Matching powers in a factorization for a sextic potential in three dimensions

(a) A particle in three dimensions has H = −∇² + V with V = 9r⁶ − 9r⁴ − 123r²/4 (ħ²/2m = 1). E₀ is its lowest energy with angular momentum ℓ = 3. Choose the factorization so as to cancel as much of V as possible. Does it give E₀ exactly?
(b) As in (a), with V = 9r⁶ − 12r⁴ − 29r².
(c) As in (a), with V = 9r⁶ − 18r⁴ − 24r².

Bounds are rounded outwards (lower ones down, upper ones up). Percentages come from the rounded numbers as printed.

(a) Writing ψ = r³Yf(r), with Y a spherical harmonic, makes f a radial function in 9 dimensions, with ∇²f = f″ + 8f′/r and weight r⁸.

For real W(r), integrating ‖f′ + Wf‖² by parts gives H = A†A + U, with A = d/dr + W and U = V + div W − W², where div W = W′ + 8W/r (it is enough to treat f that vanish near r = 0). As A†A ≥ 0, E₀ ≥ inf U, and a number lies under U if the difference can be written with no negative term. Take W = ar³ + br, and cancel the coefficients in U of
  r⁶: 9 − a² = 0, take a = 3
  r⁴: −2ab − 9 = −6b − 9 = 0, so b = −3/2

With W = 3r³ − 3r/2,
  div W = 33r² − 27/2 and W² = 9r⁶ − 9r⁴ + 9r²/4
  U = −27/2
is constant. A annihilates χ = exp(−∫W), and χ = e^(3r²/4 − 3r⁴/4) has finite energy. So E₀ = −27/2 exactly.

For comparison: take f = φ = r⁶ e^(−15r²/4), so that f′/φ = 6/r − 15r/2. Averaging over the normalized φ², ⟨rⁿ⁺²⟩/⟨rⁿ⟩ = (n + 21)/15, so ⟨1/r²⟩ = 15/19, ⟨r²⟩ = 7/5, ⟨r⁴⟩ = 161/75 and ⟨r⁶⟩ = 161/45. Then
  kinetic = ⟨225r²/4 − 90 + 36/r²⟩ = 315/4 − 90 + 540/19 = 1305/76
  potential = ⟨9r⁶ − 9r⁴ − 123r²/4⟩ = 161/5 − 483/25 − 861/20 = −3017/100
and E₀ ≤ 1305/76 − 3017/100 = −12349/950 < −12.998. That is too high by 2.2% of the height above the bottom of the well (22.6).

(b) Take W = ar³ + br, and cancel the coefficients in U of
  r⁶: 9 − a² = 0, take a = 3
  r⁴: −2ab − 12 = −6b − 12 = 0, so b = −2

With W = 3r³ − 2r,
  div W = 33r² − 18 and W² = 9r⁶ − 12r⁴ + 4r²
  U = −18
is constant. A annihilates χ = exp(−∫W), and χ = e^(r² − 3r⁴/4) has finite energy. So E₀ = −18 exactly.

For comparison: take f = φ = r⁹ e^(−9r²/2), so that f′/φ = 9/r − 9r. Averaging over the normalized φ², ⟨rⁿ⁺²⟩/⟨rⁿ⟩ = (n + 27)/18, so ⟨1/r²⟩ = 18/25, ⟨r²⟩ = 3/2, ⟨r⁴⟩ = 29/12 and ⟨r⁶⟩ = 899/216. Then
  kinetic = ⟨81r² − 162 + 81/r²⟩ = 243/2 − 162 + 1458/25 = 891/50
  potential = ⟨9r⁶ − 12r⁴ − 29r²⟩ = 899/24 − 29 − 87/2 = −841/24
and E₀ ≤ 891/50 − 841/24 = −10333/600 < −17.22. That is too high by 3.5% of the height above the bottom of the well (22.3).

(c) Take W = ar³ + br, and cancel the coefficients in U of
  r⁶: 9 − a² = 0, take a = 3
  r⁴: −2ab − 18 = −6b − 18 = 0, so b = −3

With W = 3r³ − 3r,
  div W = 33r² − 27 and W² = 9r⁶ − 18r⁴ + 9r²
  U = −27
is constant. A annihilates χ = exp(−∫W), and χ = e^(3r²/2 − 3r⁴/4) has finite energy. So E₀ = −27 exactly.

For comparison: take f = φ = r^(19/2) e^(−4r²), so that f′/φ = 19/(2r) − 8r. Averaging over the normalized φ², ⟨rⁿ⁺²⟩/⟨rⁿ⟩ = (n + 28)/16, so ⟨1/r²⟩ = 8/13, ⟨r²⟩ = 7/4, ⟨r⁴⟩ = 105/32 and ⟨r⁶⟩ = 105/16. Then
  kinetic = ⟨64r² − 152 + 361/(4r²)⟩ = 112 − 152 + 722/13 = 202/13
  potential = ⟨9r⁶ − 18r⁴ − 24r²⟩ = 945/16 − 945/16 − 42 = −42
and E₀ ≤ 202/13 − 42 = −344/13 < −26.4615. That is too high by 2.4% of the height above the bottom of the well (22.0).